How low can the lattice energy of rigid-ion KLaF₄ be, over all crystal structures?

Ions are modelled as classical hard spheres with central point charges: K⁺ of radius 1.4 Å, La³⁺ of radius 1.15 Å and F⁻ of radius 1.35 Å. Two ions that don't overlap have the energy Z_i Z_j/r, with r in Å, so the unit is e²/(4πε₀ Å), about 14.4 eV. The radii only define a model, which needn't reproduce a real compound. Bound E₀, the infimum of the Ewald energy per formula unit over all periodic arrangements with the composition KLaF₄, at any density and with any cell.

Bounds are rounded outwards (lower ones down, upper ones up), and the separate crystals' energies up. Gaps come from the printed bounds, as does the final percentage saved, which is rounded up.

Onsager spreads each charge over its ion's surface. By Newton's theorem no pair energy changes, and the total with the self-energies Z²/(2R) is a nonnegative field energy. So E₀ ≥ −(1/1.4 + 9/1.15 + 4/1.35)/2 ≈ −(0.7143 + 7.8261 + 2.963)/2 ≥ −5.76. Shells of like sign may overlap, since that only lowers their repulsion. So the cations' shells can grow by δ if the anions' shrink by δ. The best δ solves 1/(1.4 + δ)² + 9/(1.15 + δ)² = 4/(1.35 − δ)², and δ = 0.37 gives E₀ ≥ −(1/1.77 + 9/1.52 + 4/0.98)/2 ≈ −(0.565 + 5.9211 + 4.0816)/2 ≥ −5.284.

The contact distances are K–K 2.8, K–La 2.55, K–F 2.75, La–La 2.3, La–F 2.5, F–F 2.7, and the radius ratios are 1.04 and 0.85. Each structure type (or its antitype) below has its free parameters tuned within a range and is shrunk until ions touch. Only the nearest shells are listed.
type | F around K | F around La | touching, to 0.5% | volume (Å³) | E, at most
TlAlF₄ (c/a = 1.72) | 8 at 3.97, 8 at 4.97 | 6 at 2.50, 16 at 5.59 | La–F | 215 | −4.040
zircon (c/a = 1.05) | 4 at 2.75, 8 at 4.84 | 4 at 2.50, 4 at 3.32 | K–F, La–F | 181 | −3.989
The first is P4/mmm with a = 5.000 and c/a = 1.72, K at (1/2, 1/2, 1/2), La at (0, 0, 0), F at (0, 1/2, 0) and (0, 0, 0.291). Separate crystals, KF (CsCl type, −0.6409) + LaF₃ (Y(OH)₃ type, −3.7793), give −4.420, which is lower.
The TlAlF₄ type lies 1.244 above the better smearing bound. No shells overlap in it, so all of that is field energy.

More generally, replace each pair energy by a smooth h_ij(r) that is no larger beyond contact. If the matrix of Fourier transforms ĥ_ij(k) is positive semidefinite, the sum of h over all pairs and self-pairs is a sum of squares over k, so E₀ ≥ −[h_KK(0) + h_LaLa(0) + 4h_FF(0)]/2. A semidefinite program takes h_ij as a Gaussian-smoothed pair energy plus a polynomial in r² times a Gaussian, and interval arithmetic verifies it. Its dual is the relaxed optimum, a set of neighbour shells (uncertified, and counted only above 0.02 neighbours) that no crystal need have. Gaps are relative to the best lattice energy found.
method | F touching K | F touching La | h_KK(0), h_LaLa(0), h_FF(0) | lower bound | gap | seconds (per Gaussian width)
ionic radii | – | – | 0.714, 7.826, 0.741 | −5.76 | 30% | –
shifted radii | – | – | 0.5650, 5.9211, 1.0204 | −5.284 | 20% | –
degree 3 | 4.71 | 16.3 | 0.5467, 5.6700, 0.8864 | −4.882 | 10% | 0.8
degree 7 | 4.41 | 14.1 | 0.481, 4.932, 1.011 | −4.729 | 7.0% | 0.98
degree 15 | 4.31 | 13.9 | 0.474, 4.869, 1.023 | −4.718 | 6.7% | 2.1
degree 23 | 4.31 | 13.9 | 0.4740, 4.8623, 1.0243 | −4.717 | 6.7% | 3.8
So −4.717 ≤ E₀ ≤ −4.420.

nearest shells | relaxed optimum | TlAlF₄ type
K around K | 12.4 at 6.86, 11.2 at 10.12 | 4 at 5.00, 4 at 7.07
La around K | 3.89 at 4.17, 1.67 at 6.55 | 8 at 5.57, 16 at 9.00
F around K | 4.31 at 2.75, 4.99 at 4.64 | 8 at 3.97, 8 at 4.97
La around La | 12.1 at 3.91, 16.6 at 6.24 | 4 at 5.00, 4 at 7.07
F around La | 13.9 at 2.50, 15.8 at 4.33 | 6 at 2.50, 16 at 5.59
F around F | 9.48 at 2.70, 20 at 4.32 | 6 at 3.54, 0.5 at 3.59
Without the hard cores between like charges, the bound falls to −4.741, and the optimum has F–F pairs at 2.61.

So forming KLaF₄ from the separate crystals above can save at most 6.8% of their lattice energy.